A particle in a floor plan of eleven rectangles

· · A B C D E F
G H I J K · · ·

The columns are 1, 1, 1, 4, 2, 2, 1 and 2 wide, and the rows, from the top, 1 and 2 high. Bound the lowest eigenvalue λ of the continuum −∇² in the lettered region, with ψ = 0 on its walls. Where is the coarse lower bound's slack?

Bounds are rounded outwards (lower ones down, upper ones up). Gaps come from the printed bounds.

Enlarging the region lowers λ, so the enclosing 14×3 box gives λ ≥ π²(1/196 + 1/9) ≥ 1.146. Rounding it into a disc of the same area 30 also lowers it (Faber–Krahn), so λ ≥ 2.4048²π/30 ≥ 0.6056. Along a wall-to-wall chord of length ℓ, the kinetic energy is at least π²/ℓ² per unit probability. Summed over the axis-parallel chords through a point, 1/ℓ² is 1/144 + 1/9 = 17/144 in A, B and C; 1/81 + 1/9 = 10/81 in I, J and K; 1/81 + 1/4 = 85/324 in G and H; 1/144 + 1 = 145/144 in D, E and F. So λ ≥ 17π²/144 ≥ 1.165.

The inscribed 7×3 rectangle ABCIJK gives λ ≤ 58π²/441 ≤ 1.299. A better trial state mixes the normalized ground states of two rectangles, each extended by zero: u₁ on ABCIJK (7×3, level 1.299) and u₂ on GHIJK (9×2, level 2.590). Where they overlap, (∫uᵢuⱼ, ∫∇uᵢ·∇uⱼ) is (0.740, 0.902) for u₁u₂. These are rounded to the safe side, and ψ = 25u₁ + u₂ has ∫ψ² ≥ 663 and ∫|∇ψ|² ≤ 859.565, so λ ≤ 1.297.

Hersch's method gives each shared edge its own number p, and adds p∫ψ² over that edge to the energy on one side and −p∫ψ² on the other, which changes nothing in total. Each rectangle then separates into intervals with these Robin coefficients at their ends (∞ at walls), and λ is at least the lowest rectangle's level. The table gives each interval's two coefficients and its ground state, with rounded constants and coordinates measured within the rectangle, and adds up the exact levels, each rounded down.

rectangle | x ends: ground state | y ends: ground state | level ≥
A | (∞, −0.584): sin(1.07x) | (−0.96, ∞): sin(0.345(1−y)) | 1.1490 + 0.1190 = 1.2680
B | (0.584, 0.384): cos(0.421x − 0.95) | (−0.607, ∞): sin(1.04(1−y)) | 0.1774 + 1.0904 = 1.2678
C | (−0.384, 2.933): sin(0.233(2−x) + 0.079) | (−0.559, ∞): sin(1.10(1−y)) | 0.0544 + 1.2121 = 1.2665
D | (−2.933, 2.933): exp(−2.933x) | (∞, ∞): sin(πy) | −8.6025 + 9.8696 = 1.2671
E | (−2.933, 2.933): exp(−2.933x) | (∞, ∞): sin(πy) | −8.6025 + 9.8696 = 1.2671
F | (−2.933, ∞): sinh(2.93(2−x)) | (∞, ∞): sin(πy) | −8.6023 + 9.8696 = 1.2673
G | (∞, −1.371): sinh(1.10x) | (∞, ∞): sin(πy/2) | −1.1991 + 2.4674 = 1.2683
H | (1.371, −1.123): sinh(1.10x + 1.1) | (∞, ∞): sin(πy/2) | −1.1996 + 2.4674 = 1.2678
I | (1.123, −0.542): sinh(0.152x + 0.14) | (∞, 0.96): sin(1.14y) | −0.0232 + 1.2908 = 1.2676
J | (0.542, 0.359): cos(0.410x − 0.92) | (∞, 0.607): sin(1.05y) | 0.1684 + 1.0981 = 1.2665
K | (−0.359, ∞): sin(0.447(2−x)) | (∞, 0.559): sin(1.03y) | 0.1999 + 1.0677 = 1.2676

Hence λ ≥ 1.2665, set by C and J. Subdividing tightens this. Each row below uses the optimal p on its grid for the lower bound, and Rayleigh–Ritz with piecewise biquadratic functions for the upper one. Graded parts grow as 1:3:5:… from both ends.

parts per side | numbers p | functions | lower | upper | gap/upper | time
1 | 12 | 25 | 1.2669 | 1.2864 | 1.5% | 7 ms
2 equal | 68 | 137 | 1.2697 | 1.2766 | 0.54% | 20 ms
4 equal | 312 | 625 | 1.2722 | 1.2751 | 0.23% | 30 ms
8 equal | 1328 | 2657 | 1.2735 | 1.2748 | 0.10% | 90 ms
8 graded | 1328 | 2657 | 1.27403 | 1.27465 | 0.049% | 80 ms
16 graded | 5472 | 10945 | 1.27443 | 1.27461 | 0.014% | 0.6 s

The certificate's 1.2665 closes 93% of the gap between the chords' 1.165 and the upper bound 1.27461.

With undivided rectangles, the best p makes all 11 levels equal, and their Lagrange multipliers act as probabilities. On the best trial state the 11 inequalities have a total slack of 1.27461 − 1.2669 ≈ 0.0077. The shares, uncertified, are:

rectangle | multiplier | trial probability | slack
J | 67.0% | 67.6% | 4.3%
B | 16.2% | 16.3% | 1.9%
K | 8.9% | 9.2% | 1.4%
I | 4.3% | 3.6% | 60.0%
C | 2.3% | 2.3% | 12.5%
A | 0.7% | 0.6% | 6.9%
H | 0.6% | 0.4% | 11.8%
D | <0.1% | <0.1% | 1.2%
the other three together | <0.1% | <0.1% | <0.1%